A ring of 14 squares around 1/3 of a flux quantum

· A B · ·
C D E F G
H ○ I J ·
K L M N ·

A flux f = 1/3 threads the hole ○, and the lettered unit squares are field-free, with Neumann walls. Bound the lowest eigenvalue λ₁ of the continuum magnetic Laplacian.

Bounds, including those on the difference between two levels, are rounded outwards (lower ones down, upper ones up). Gaps and that difference come from the printed bounds.

For an upper bound, let ψ have constant modulus, and let its phase change only across the strips from the hole to the outside: H and L of length 1; AD and IJ of length 2. They add like resistors, to Σ1/length = 3, so λ₁ ≤ (2π/3)²/(14×3) ≤ 0.105.

From below, split ψ into its means on the squares and a remainder, which costs at least π². That gives 1/λ₁ ≤ 1/a + 1/π², where a is the lowest level of the squares' graph Laplacian, with the phase 2π/3 on KL. Less 0.04, that matrix has these Gaussian pivots:

square | neighbours | diagonal | pivot
A | B D | 1.96 | 1.960
B | A E | 1.96 | 1.450
C | D H | 1.96 | 1.960
D | A C E | 2.96 | 1.760
E | B D F I | 3.96 | 2.232
F | E G J | 2.96 | 2.512
G | F | 0.96 | 0.562
H | C K | 1.96 | 1.212
I | E J M | 2.96 | 2.332
J | F I N | 2.96 | 1.513
K | H L | 1.96 | 1.092
L | K M | 1.96 | 1.044
M | I L N | 2.96 | 1.455
N | J M | 1.96 | 0.00024

All 14 are positive, so a > 0.04 and λ₁ ≥ 0.0398. On Crouzeix–Raviart triangles of diameter h:

h | edges | Liu's bound | linear Ritz | gap/Ritz | time
1 | 95 | 0.0450 | 0.0591 | 24% | 9 ms
1/2 | 358 | 0.0484 | 0.0541 | 11% | 20 ms
1/4 | 1388 | 0.0499 | 0.0522 | 4.4% | 40 ms
1/8 | 5464 | 0.05058 | 0.05147 | 1.7% | 0.1 s

Given Liu's bound on a higher level, Lehmann–Goerisch with quartic elements encloses two.

f | graph bound | given | λ₁ | λ₂ | strips' bound
1/10 | 0.00394 | λ₃ ≥ 0.575 | 0.005050 to 0.005051 | 0.4011 to 0.4013 | π²/1050 ≤ 0.00940
1/5 | 0.0153 | λ₃ ≥ 0.624 | 0.01975 to 0.01976 | 0.3438 to 0.3439 | 2π²/525 ≤ 0.0376
3/10 | 0.0330 | λ₃ ≥ 0.669 | 0.04239 to 0.04240 | 0.2855 to 0.2856 | 3π²/350 ≤ 0.0846
1/3 | 0.0398 | λ₃ ≥ 0.681 | 0.05101 to 0.05102 | 0.2677 to 0.2679 | 2π²/189 ≤ 0.105
2/5 | 0.0529 | λ₃ ≥ 0.7 | 0.06786 to 0.06787 | 0.2373 to 0.2375 | 8π²/525 ≤ 0.151
9/20 | 0.0604 | λ₃ ≥ 0.708 | 0.07755 to 0.07756 | 0.2218 to 0.2220 | 27π²/1400 ≤ 0.191
1/2 | 0.0633 | λ₃ ≥ 0.711 | 0.08135 to 0.08136 | 0.2161 to 0.2162 | π²/42 ≤ 0.235

At f = 1/2 they avoid crossing by 0.134 to 0.135, and the lower quartic state has these probabilities, in percent and uncertified:

   ·  8.4  9.7    ·    ·
 3.2  6.6  9.5 11.5 13.2
 0.6    ○  8.6 10.3    ·
 0.2  2.4  6.6  9.2    ·